A Delsarte–Yudin test of the axes through the vectors with 4 nonzero entries ±1 in 5 dimensions as a ground state of −r on ℝP⁴

N = 40 undirected axes in ℝ⁵ act as classical particles. Two at an angle θ have the distance r = sin θ. The energy E sums −r over all 780 pairs, and E₀ is its minimum. The candidate is the axes through the vectors in ℝ⁵ with 4 entries ±1 and any others 0, normalized.

Bounds are rounded outwards (lower ones down, upper ones up). Unlike other decimals, differences from a bound (also as percentages) use its printed value.

A vector that shares j nonzero positions with a given one, i of them with the opposite sign, can be chosen in C(4, j) C(j, i) C(1, 4 − j) 2^(4 − j) ways, and the inner product is (j − 2i)/4. Opposite points share an axis, so the counts at ± each inner product are added and halved.

With t = cos²θ, a pair has f(t) = −(1 − t)^(1/2). The zonal polynomials of ℝP⁴ are P₁ = (5t − 1)/4, P₂ = (21t² − 14t + 1)/8, P₃ = (429t³ − 495t² + 135t − 5)/64, P₄ = (2431t⁴ − 4004t³ + 2002t² − 308t + 7)/128, … Decimals are calculated from unrounded values, and then rounded.
t | partners n | f | P₁ | P₂ | P₃ | P₄
0 | 3 | −1 | −1/4 | 1/8 | −5/64 | 7/128
1/16 | 24 | −0.9682458 | −11/64 | 53/2048 | 6589/262144 | −0.041954
1/4 | 4 | −0.8660254 | 1/16 | −19/128 | 289/4096 | 527/32768
9/16 | 8 | −0.6614378 | 29/64 | −59/2048 | −38219/262144 | −0.016064
So E/N = ½ Σ n f = −17.49675. The candidate's structure factors S_k = 1 + Σ n P_k are S₁ = 0, S₂ = 75/64, S₃ = 3971/8192, S₄ = 24375/262144, so it's a 1-design. Any configuration's S_k are sums of squares, and for h = Σ c_k P_k,
2E/N = 40c₀ − h(1) + Σ n (f − h) + Σ_(k≥1) c_k S_k.
A bound needs h ≤ f and c₁, c₂, … ≥ 0.

Interpolating f at its own 0, 1/16, 1/16, 1/4, 1/4, 9/16, 9/16 gives Newton coefficients −1, 0.5080666, 0.1332986, 0.0807332, 0.06354365, 0.08293284, 0.1236059, and h = −0.883807 + 0.5125763 P₁ + 0.1179035 P₂ + 0.04513773 P₃ + 0.01654945 P₄ + 0.004572002 P₅ + 0.0006815046 P₆. It proves E₀/N ≥ −17.5830, and misses the candidate by (c₂S₂ + c₃S₃ + c₄S₄ + c₅S₅ + c₆S₆)/2 ≈ 0.086.

In an ideal 3-design, the 39 partners would have Σt = 7, Σt² = 17/7, Σt³ = 19/21. Gauss quadrature puts them at the roots of 105t² − 42t + 1, that is at 0.0254, 0.3746, with weights 21.79, 17.21. Let h touch f nearby. The divided differences of f at 1/20, 1/20, 3/8, 3/8 are
order 0: −0.9746794, −0.9746794, −0.7905694, −0.7905694
order 1: 0.5129892, 0.5664924, 0.6324555
order 2: 0.1646252, 0.2029636
order 3: 0.1179642
Newton's products expand as
t − 1/20 = 3/20 + (4/5) P₁
(t − 1/20)² = 191/2800 + (34/75) P₁ + (8/21) P₂
(t − 1/20)²(t − 3/8) = 4693/336000 + (587/4125) P₁ + (353/1365) P₂ + (64/429) P₃
So h = −0.8848536 + 0.5018081 P₁ + 0.09322087 P₂ + 0.0175984 P₃. The slack f − h = (t − 1/20)²(t − 3/8)² f⁽⁴⁾(ξ)/24 is nonnegative, like every derivative of f. Hence E₀/N ≥ (40c₀ − h(1))/2 ≈ (40 × (−0.8848536) − (−0.272226))/2, and
−17.5610 ≤ E₀/N ≤ −17.4967.

These bounds differ by 0.0643, which is 24% of the 0.267 saved over random positions. Of the slack, 0.1% comes from t = 0, under 0.1% from t = 1/16, 0.2% from t = 1/4, 8.0% from t = 9/16, 85.1% from S₂ and 6.6% from S₃. The candidate is not a ground state: numerical descent reaches a verified E/N ≤ −17.5601, which is below the candidate's E/N by 0.0634, or 99% of the gap. So −17.5610 ≤ E₀/N ≤ −17.5601.

Lower degrees give −17.67 (degree 1, contacts at 0.179) and −17.565 (degree 2, contacts at 0, 0.347).